A quantum dot of twelve unit cubes in two layers

Layer 1:
· A · · ·
B C D E F
G H I · ·
J · · · ·

Layer 2:
· · · · ·
· K L · ·
· · · · ·
· · · · ·

Layers are stacked along z, with x to the right and y up the page. Bound the lowest eigenvalue λ of the continuum −∇² in the union of A to L, with ψ = 0 on its surface. Is the seven-point finite-difference eigenvalue a bound here?

Bounds are rounded outwards (lower ones down, upper ones up). Gaps come from the printed bounds.

Enlarging the dot lowers λ, so the enclosing 5×4×2 box gives λ ≥ π²(1/25 + 1/16 + 1/4) ≥ 3.479. The ball of the same volume 12, with a radius just under 1.4203, lies lower too (Faber–Krahn), so λ ≥ π²/1.4203² ≥ 4.892. Along a wall-to-wall chord of length ℓ, the kinetic energy is at least π²/ℓ² per unit probability. Summed over the axis-parallel chords through a point, 1/ℓ² is 1/25 + 1/9 + 1/4 = 361/900 in C; 1/25 + 1/4 + 1/4 = 27/50 in D; 1/25 + 1/9 + 1 = 259/225 in B; 1/9 + 1/9 + 1 = 11/9 in G and H; 1/9 + 1/4 + 1 = 49/36 in I; 1/4 + 1/4 + 1 = 3/2 in K and L; and no less in A, E, F and J. So λ ≥ 361π²/900 ≥ 3.958.

A plane section, which costs at least its own lowest level (certified separately), can replace two of the chords. Each cube then pays for its section and for the chord normal to it.

normal | sections and their lower bounds | a cheapest cube | λ ≥
x | ACHK 8.10; DIL 9.58; BGJ 10.96; E, F 19.73 | C: 8.10 + π²/25 | 8.49
y | BCDEFKL 4.48; GHI 10.96; A, J 19.73 | B: 4.48 + π²/9 | 5.57
z | ABCDEFGHIJ 3.14; KL 12.33 | C: 3.14 + π²/4 | 5.60

The inscribed 3×2×1 box BCDGHI gives λ ≤ 49π²/36 ≤ 13.44. A better trial state mixes the normalized ground states of four boxes, each extended by zero: u₁ on BCDGHI (3×2×1, level 13.44), u₂ on CDKL (2×1×2, level 14.81), u₃ on BCDEF (5×1×1, level 20.14) and u₄ on ACH (1×3×1, level 20.84). Where they overlap, (∫uᵢuⱼ, ∫∇uᵢ·∇uⱼ) is (0.291, 1.77) for u₁u₂; (0.440, 5.59) for u₁u₃; (0.580, 7.01) for u₁u₄; (0.443, 5.63) for u₂u₃; (0.258, 1.56) for u₂u₄; (0.327, 3.71) for u₃u₄. These are rounded to the safe side, and ψ = 10u₁ + 7u₂ − u₃ + u₄ has ∫ψ² ≥ 191.296 and ∫|∇ψ|² ≤ 2322.47, so λ ≤ 12.15.

Hersch's method gives each shared face its own number p, and adds p∫ψ² over that face to the energy on one side and −p∫ψ² on the other, which changes nothing in total. Each cube then separates into intervals with these Robin coefficients at their ends (∞ at walls), and λ is at least the lowest cube's level. The table gives each interval's two coefficients and its ground state, with rounded constants and coordinates measured within the cube, and adds up the exact levels, each rounded down.

cube | x ends: ground state | y | z | level ≥
A | (∞, ∞): sin(πx) | (−3.1, ∞): sinh(3.09(1−y)) | (∞, ∞): sin(πz) | 9.86 − 9.54 + 9.86 = 10.18
B | (∞, −2): sinh(1.92x) | (0.8, ∞): sin(1.96(1−y)) | (∞, ∞): sin(πz) | −3.67 + 3.83 + 9.86 = 10.02
C | (2, 0.5): cos(1.34x − 0.98) | (1.3, 3.1): sin(1.71(1−y) + 0.51) | (∞, 1.9): sin(2.27z) | 1.79 + 2.93 + 5.14 = 9.86
D | (−0.5, 3.1): sin(0.743(1−x) + 0.24) | (1.6, ∞): sin(2.20(1−y)) | (∞, 1.4): sin(2.15z) | 0.55 + 4.83 + 4.61 = 9.99
E | (−3.1, 3.1): exp(−3.1x) | (∞, ∞): sin(πy) | (∞, ∞): sin(πz) | −9.61 + 9.86 + 9.86 = 10.11
F | (−3.1, ∞): sinh(3.09(1−x)) | (∞, ∞): sin(πy) | (∞, ∞): sin(πz) | −9.54 + 9.86 + 9.86 = 10.18
G | (∞, −0.9): sin(0.542x) | (3.1, −0.8): sinh(0.320y + 0.10) | (∞, ∞): sin(πz) | 0.29 − 0.11 + 9.86 = 10.04
H | (0.9, 0.2): cos(0.959x − 0.75) | (∞, −1.3): sinh(0.978y) | (∞, ∞): sin(πz) | 0.91 − 0.96 + 9.86 = 9.81
I | (−0.2, ∞): sin(1.43(1−x)) | (∞, −1.6): sinh(1.43y) | (∞, ∞): sin(πz) | 2.05 − 2.04 + 9.86 = 9.87
J | (∞, ∞): sin(πx) | (∞, −3.1): sinh(3.09y) | (∞, ∞): sin(πz) | 9.86 − 9.54 + 9.86 = 10.18
K | (∞, 0.4): sin(1.79x) | (∞, ∞): sin(πy) | (−1.9, ∞): sinh(1.80(1−z)) | 3.20 + 9.86 − 3.24 = 9.82
L | (−0.4, ∞): sin(1.26(1−x)) | (∞, ∞): sin(πy) | (−1.4, ∞): sinh(1.14(1−z)) | 1.59 + 9.86 − 1.31 = 10.14

Hence λ ≥ 9.81, set by H, which beats the planes' 8.49. Subdividing tightens this. Each row below uses the optimal p on its grid for the lower bound, and Rayleigh–Ritz with piecewise triquadratic functions for the upper one. Graded parts grow as 1:3:5 from both ends.

parts per side | numbers p | functions | lower | upper | gap/upper | time
1 | 14 | 29 | 9.93 | 11.18 | 11% | 20 ms
2 equal | 200 | 459 | 10.16 | 10.98 | 7.5% | 50 ms
4 equal | 1952 | 4823 | 10.47 | 10.88 | 3.8% | 0.5 s
4 graded | 1952 | 4823 | 10.58 | 10.86 | 2.6% | 0.4 s
6 graded | 6984 | 17699 | 10.69 | 10.84 | 1.4% | 3.2 s

On a box, the seven-point Laplacian always underestimates λ. On this region it gives, in floating point:

spacing | inner points | eigenvalue | verdict
1/2 | 29 | 10.50 | too low
1/3 | 158 | 10.92 | too high
1/4 | 459 | 10.99 | too high
1/6 | 1865 | 10.98 | too high
1/8 | 4823 | 10.95 | too high

It errs on both sides, so it is no bound of either kind.